Density-matrix bounds for H₂AsNH₂ as it twists about As–N, (6e, 6o)

The model geometry is C1, with these bond lengths in Å: As–N 1.84; N–H1 1.01; N–H2 1.01; As–H3 1.54; As–H4 1.52. Angles: H1–N–As 113°, H2–N–As 117°, H3–As–N 101°, H4–As–N 96°. Dihedrals: H1–N–As–H3 −100°, H2–N–As–H3 30°, H4–As–N–H1 168°. From there the two halves turn rigidly about As–N, until the dihedral H1–N–As–H3 is θ = 0°, 30°, 60°, 90°, 120°, 150° and 180°. At each point H is the Coulomb Hamiltonian of 6 electrons in the 6 natural orbitals of a singlet CASSCF/cc-pVDZ solution, with 19 inner orbitals kept full. This finite model is defined by its integrals in double precision, and its lower bounds say nothing about the continuum.

Orbitals at 90° (main atomic weights):
1: σ(As–N, As–H4); As 4p 48%, H4 1s 18%, N 2p 18%
2: σ(As–N, As–H3); As 4p 35%, N 2p 33%, H3 1s 15%
3: σ(As–H); As 4p 39%, H3 1s 28%, H4 1s 26%
4: σ*(As–N, As–H3); As 4p 28%, H3 1s 28%, As 4s 20%
5: σ*(As–H); As 4p 50%, H4 1s 26%
6: σ*(As–N); As 4p 56%, N 2p 14%, non-valence 10%

E(θ) is H's lowest singlet eigenvalue, in millihartree (mEh) from −2290.928 hartree. The correlation energy will mean its depth below the restricted Hartree–Fock solution of H that is reached from Φ, the closed-shell determinant of these orbitals with most weight in that state. How do the lower bounds hold up along this path, and do MP2 or coupled cluster fall below them?

Energy bounds are rounded outwards (lower ones down, upper ones up), and MP2, CCSD and CCSD(T) energies towards E. The bounds' gaps, and the percentages that follow, come from the printed numbers.

⟨H⟩ is linear in the one- and two-electron density matrices (the moments), so its minimum under conditions that every state obeys is a lower bound, here certified in interval arithmetic. The minimizing moments are called the optimum. With annihilators a, occupations n = a†a and their total N, ⟨B†B⟩ ≥ 0 for any linear combination B of monomials aa (D), a†a† (Q) or a†a (G). For aaa (T1) or a†aa (T2), the three-electron terms cancel in ⟨B†B + BB†⟩ ≥ 0. The moments are spin-invariant, and obey the sum rules ⟨X(N − 6)⟩ = ⟨XS_z⟩ = 0 for X = 1 or a†a.

Full CI gives the trial state Ψ, which is numerically exact, so the gaps below are the lower bounds' own slack.
θ | natural occupations | weight of Φ | correlation energy | E ≤
0° | 1.98 1.97 1.97 0.03 0.03 0.02 | 0.96 | 49.4 | −43.668
30° | 1.98 1.97 1.97 0.03 0.03 0.02 | 0.96 | 49.1 | −47.126
60° | 1.98 1.97 1.97 0.03 0.03 0.02 | 0.96 | 49.0 | −49.864
90° | 1.98 1.98 1.97 0.03 0.03 0.02 | 0.96 | 49.1 | −49.394
120° | 1.98 1.97 1.97 0.03 0.03 0.02 | 0.96 | 49.3 | −46.859
150° | 1.98 1.97 1.97 0.03 0.03 0.02 | 0.96 | 49.6 | −44.647
180° | 1.98 1.97 1.97 0.03 0.03 0.02 | 0.96 | 49.7 | −44.774

Lower bounds, with each gap as a share of the correlation energy:
θ | DQ | DQG | DQG+T1 | DQG+T1+T2
0° | −69.9 (53%) | −45.552 (3.8%) | −43.784 (0.23%) | −43.672 (0.0081%)
30° | −73.5 (54%) | −48.971 (3.8%) | −47.249 (0.25%) | −47.130 (0.0081%)
60° | −76.4 (54%) | −51.650 (3.6%) | −49.986 (0.25%) | −49.868 (0.0082%)
90° | −76.1 (54%) | −51.153 (3.6%) | −49.501 (0.22%) | −49.398 (0.0081%)
120° | −73.8 (55%) | −48.641 (3.6%) | −46.950 (0.18%) | −46.862 (0.0061%)
150° | −71.8 (55%) | −46.467 (3.7%) | −44.733 (0.17%) | −44.650 (0.0060%)
180° | −72.0 (55%) | −46.584 (3.6%) | −44.859 (0.17%) | −44.778 (0.0080%)
mean seconds | 0.05 | 0.09 | 0.2 | 1.2

Next is the DQG optimum, uncertified. An eigenvalue is the least value of a condition's mean square over B with coefficients of norm 1 (– if above −10⁻⁵).
θ | DQG gap | largest difference from Ψ's occupations | T1 eigenvalue | T2 eigenvalue | gap closed by T1
0° | 1.884 | 0.0026 | −0.0026 | −0.0043 | 94%
30° | 1.845 | 0.0029 | −0.0027 | −0.0044 | 93%
60° | 1.786 | 0.0033 | −0.0026 | −0.0045 | 93%
90° | 1.759 | 0.0033 | −0.0026 | −0.0045 | 94%
120° | 1.782 | 0.0029 | −0.0025 | −0.0044 | 95%
150° | 1.820 | 0.0025 | −0.0024 | −0.0043 | 95%
180° | 1.810 | 0.0025 | −0.0024 | −0.0043 | 95%

At 0°, where the DQG gap is largest in mEh, Ψ has the leading weights |222000⟩ 0.963, |220200⟩ 0.0049, |112011⟩ 0.0041 (digits are occupations of that point's natural orbitals, in order). The DQG optimum violates T2, for example on orbitals 4 [σ*(As–H3)], 5 [σ*(As–H4)] and 6 [σ*(As–N)]. Take B₁ = a†₅↓a₆↑a₄↑, B₂ = a†₆↓a₅↑a₄↑ and B₃ = a†₅↓a₆↑a₅↑ (braces are anticommutators).
rounded mean of | Ψ | DQG
{B₁†, B₁} = n₄↑(1−n₅↓)n₆↑ + (1−n₄↑)n₅↓(1−n₆↑) = n₅↓ − n₄↑n₅↓ + n₄↑n₆↑ − n₅↓n₆↑ | 0.0087 | 0.0081
{B₂†, B₂} = n₄↑n₅↑(1−n₆↓) + (1−n₄↑)(1−n₅↑)n₆↓ | 0.0047 | 0.0068
{B₃†, B₃} = n₅↑(1−n₅↓)n₆↑ + (1−n₅↑)n₅↓(1−n₆↑) | 0.0013 | 0.0002
{B₁†, B₂} = −[n₄↑ + (1−n₄↑)]a†₆↑a†₆↓a₅↓a₅↑ = −a†₆↑a†₆↓a₅↓a₅↑ | −0.0038 | −0.0055
{B₁†, B₃} = [(1−n₅↓)n₆↑ − n₅↓(1−n₆↑)]a†₄↑a₅↑ = −(n₅↓ − n₆↑)a†₄↑a₅↑ | 0.0015 | 0.0018
{B₂†, B₃} = [n₅↑ + (1−n₅↑)]a†₄↑a†₅↓a₆↓a₆↑ = a†₄↑a†₅↓a₆↓a₆↑ | 0.0009 | 0.0003
For B = B₁ + B₂ − 2B₃, the last column gives ⟨B†B + BB†⟩ = 0.0081 + 0.0068 + 4×0.0002 − 2×0.0055 − 4×0.0018 − 4×0.0003 = −0.0037, against 0.0014 in Ψ. Alone, this 3×3 block gives E ≥ −45.515, closing 2.0% of the gap.

That optimum also violates T1, for example on orbitals 1 [σ(As–N, As–H4)], 2 [σ(As–N, As–H)], 3 [σ(As–H)] and 5 [σ*(As–H4)]. Take B₁ = a₅↑a₂↑a₁↑ and B₂ = a₅↑a₃↑a₁↑.
rounded mean of | Ψ | DQG
{B₁†, B₁} = n₁↑n₂↑n₅↑ + (1−n₁↑)(1−n₂↑)(1−n₅↑) = 1 − n₁↑ − n₂↑ − n₅↑ + n₁↑n₂↑ + n₁↑n₅↑ + n₂↑n₅↑ | 0.00459 | 0.00324
{B₂†, B₂} = n₁↑n₃↑n₅↑ + (1−n₁↑)(1−n₃↑)(1−n₅↑) | 0.00409 | 0.00241
{B₁†, B₂} = [n₁↑n₅↑ − (1−n₁↑)(1−n₅↑)]a†₂↑a₃↑ = −(1 − n₁↑ − n₅↑)a†₂↑a₃↑ | 0.00337 | 0.00322
In the last column the cross term's size exceeds the Cauchy–Schwarz limit √(0.00324×0.00241) = 0.00279. For B = B₁ − B₂, ⟨B†B + BB†⟩ = 0.00324 + 0.00241 − 2×0.00322 = −0.00079, against 0.00194 in Ψ. Alone, this 2×2 block gives E ≥ −45.544, closing 0.4% of the gap.

At 90°, Ψ has the leading weights |222000⟩ 0.963, |220020⟩ 0.0041, |112101⟩ 0.0037. The DQG optimum violates T1, for example on orbitals 2 [σ(As–N, As–H3)], 3 [σ(As–H)], 4 [σ*(As–N, As–H3)], 5 [σ*(As–H)] and 6 [σ*(As–N)]. Take B₁ = a₆↑a₅↑a₃↓ and B₂ = a₆↑a₄↑a₂↓.
rounded mean of | Ψ | DQG
{B₁†, B₁} = n₃↓n₅↑n₆↑ + (1−n₃↓)(1−n₅↑)(1−n₆↑) = 1 − n₃↓ − n₅↑ − n₆↑ + n₃↓n₅↑ + n₃↓n₆↑ + n₅↑n₆↑ | 0.0051 | 0.0025
{B₂†, B₂} = n₂↓n₄↑n₆↑ + (1−n₂↓)(1−n₄↑)(1−n₆↑) | 0.0023 | 0.0018
{B₁†, B₂} = [n₆↑ + (1−n₆↑)]a†₃↓a†₅↑a₄↑a₂↓ = a†₃↓a†₅↑a₄↑a₂↓ | −0.0031 | −0.0028
In the last column the cross term's size exceeds the Cauchy–Schwarz limit √(0.0025×0.0018) = 0.0021. For B = B₁ + B₂, ⟨B†B + BB†⟩ = 0.0025 + 0.0018 − 2×0.0028 = −0.0013, against 0.0012 in Ψ. Alone, this 2×2 block gives E ≥ −51.134, closing 1.1% of the gap.

That optimum also violates T2, for example on orbitals 1 [σ(As–N, As–H4)], 2 [σ(As–N, As–H3)] and 3 [σ(As–H)]. Take B₁ = a†₃↓a₂↑a₁↑, B₂ = a†₂↓a₃↑a₁↑ and B₃ = a†₂↓a₃↑a₂↑.
rounded mean of | Ψ | DQG
{B₁†, B₁} = n₁↑n₂↑(1−n₃↓) + (1−n₁↑)(1−n₂↑)n₃↓ = n₃↓ + n₁↑n₂↑ − n₁↑n₃↓ − n₂↑n₃↓ | 0.00825 | 0.00734
{B₂†, B₂} = n₁↑(1−n₂↓)n₃↑ + (1−n₁↑)n₂↓(1−n₃↑) | 0.00632 | 0.00588
{B₃†, B₃} = n₂↑(1−n₂↓)n₃↑ + (1−n₂↑)n₂↓(1−n₃↑) | 0.00310 | 0.00217
{B₁†, B₂} = −[n₁↑ + (1−n₁↑)]a†₂↑a†₂↓a₃↓a₃↑ = −a†₂↑a†₂↓a₃↓a₃↑ | −0.00348 | −0.00517
{B₁†, B₃} = [n₂↑ + (1−n₂↑)]a†₁↑a†₂↓a₃↓a₃↑ = a†₁↑a†₂↓a₃↓a₃↑ | −0.00241 | −0.00195
{B₂†, B₃} = [(1−n₂↓)n₃↑ − n₂↓(1−n₃↑)]a†₁↑a₂↑ = −(n₂↓ − n₃↑)a†₁↑a₂↑ | −0.00210 | −0.00121
For B = B₁ + B₂ + B₃, the last column gives ⟨B†B + BB†⟩ = 0.00734 + 0.00588 + 0.00217 − 2×0.00517 − 2×0.00195 − 2×0.00121 = −0.00127, against 0.00169 in Ψ. Alone, this 3×3 block gives E ≥ −51.140, closing 0.7% of the gap.

At 180°, Ψ has the leading weights |222000⟩ 0.962, |220200⟩ 0.0051, |112011⟩ 0.0039. The DQG optimum violates T2, for example on orbitals 4 [σ*(As–H3)], 5 [σ*(As–H4)] and 6 [σ*(As–N, As–H3)]. Take B₁ = a†₅↓a₆↑a₄↑, B₂ = a†₆↓a₅↑a₄↑ and B₃ = a†₄↓a₆↑a₄↑.
rounded mean of | Ψ | DQG
{B₁†, B₁} = n₄↑(1−n₅↓)n₆↑ + (1−n₄↑)n₅↓(1−n₆↑) = n₅↓ − n₄↑n₅↓ + n₄↑n₆↑ − n₅↓n₆↑ | 0.00792 | 0.00711
{B₂†, B₂} = n₄↑n₅↑(1−n₆↓) + (1−n₄↑)(1−n₅↑)n₆↓ | 0.00511 | 0.00707
{B₃†, B₃} = n₄↑(1−n₄↓)n₆↑ + (1−n₄↑)n₄↓(1−n₆↑) | 0.00199 | 0.00121
{B₁†, B₂} = −[n₄↑ + (1−n₄↑)]a†₆↑a†₆↓a₅↓a₅↑ = −a†₆↑a†₆↓a₅↓a₅↑ | −0.00339 | −0.00535
{B₁†, B₃} = −[n₄↑n₆↑ − (1−n₄↑)(1−n₆↑)]a†₄↓a₅↓ = (1 − n₄↑ − n₆↑)a†₄↓a₅↓ | 0.00211 | 0.00234
{B₂†, B₃} = [n₄↑ + (1−n₄↑)]a†₄↓a†₅↑a₆↓a₆↑ = a†₄↓a†₅↑a₆↓a₆↑ | 0.00116 | 0.00052
For B = B₁ + B₂ − 2B₃, the last column gives ⟨B†B + BB†⟩ = 0.00711 + 0.00707 + 4×0.00121 − 2×0.00535 − 4×0.00234 − 4×0.00052 = −0.00312, against 0.00113 in Ψ. Alone, this 3×3 block, the better of two tried, gives E ≥ −46.554, closing 1.7% of the gap.

MP2, CCSD (iterated from the CISD amplitudes) and CCSD(T) are floating-point values for the same H, on the restricted Hartree–Fock solution that Φ relaxes to.
θ | HOMO–LUMO gap (hartree) | MP2 | CCSD | CCSD(T)
0° | 0.88 | −26.2 | −43.617 | −43.653
30° | 0.89 | −29.7 | −47.075 | −47.110
60° | 0.90 | −32.5 | −49.814 | −49.849
90° | 0.90 | −32.0 | −49.351 | −49.382
120° | 0.89 | −29.3 | −46.827 | −46.850
150° | 0.88 | −27.0 | −44.623 | −44.641
180° | 0.88 | −27.1 | −44.748 | −44.768
All the values shown lie above the upper bounds, and so above E.

One point's lower bound and another's upper bound enclose E(0°) − E(60°), which the trial energies put at 6.196.
conditions | at least | at most | width over that
DQG | −45.552 − (−49.864) = 4.312 | −43.668 − (−51.650) = 7.982 | 59%
DQG+T1 | −43.784 − (−49.864) = 6.08 | −43.668 − (−49.986) = 6.318 | 3.8%
DQG+T1+T2 | −43.672 − (−49.864) = 6.192 | −43.668 − (−49.868) = 6.2 | 0.13%
DQG+T1 proves that 60° is the lowest of these points in this orbital space, whereas DQG cannot rule out 90°.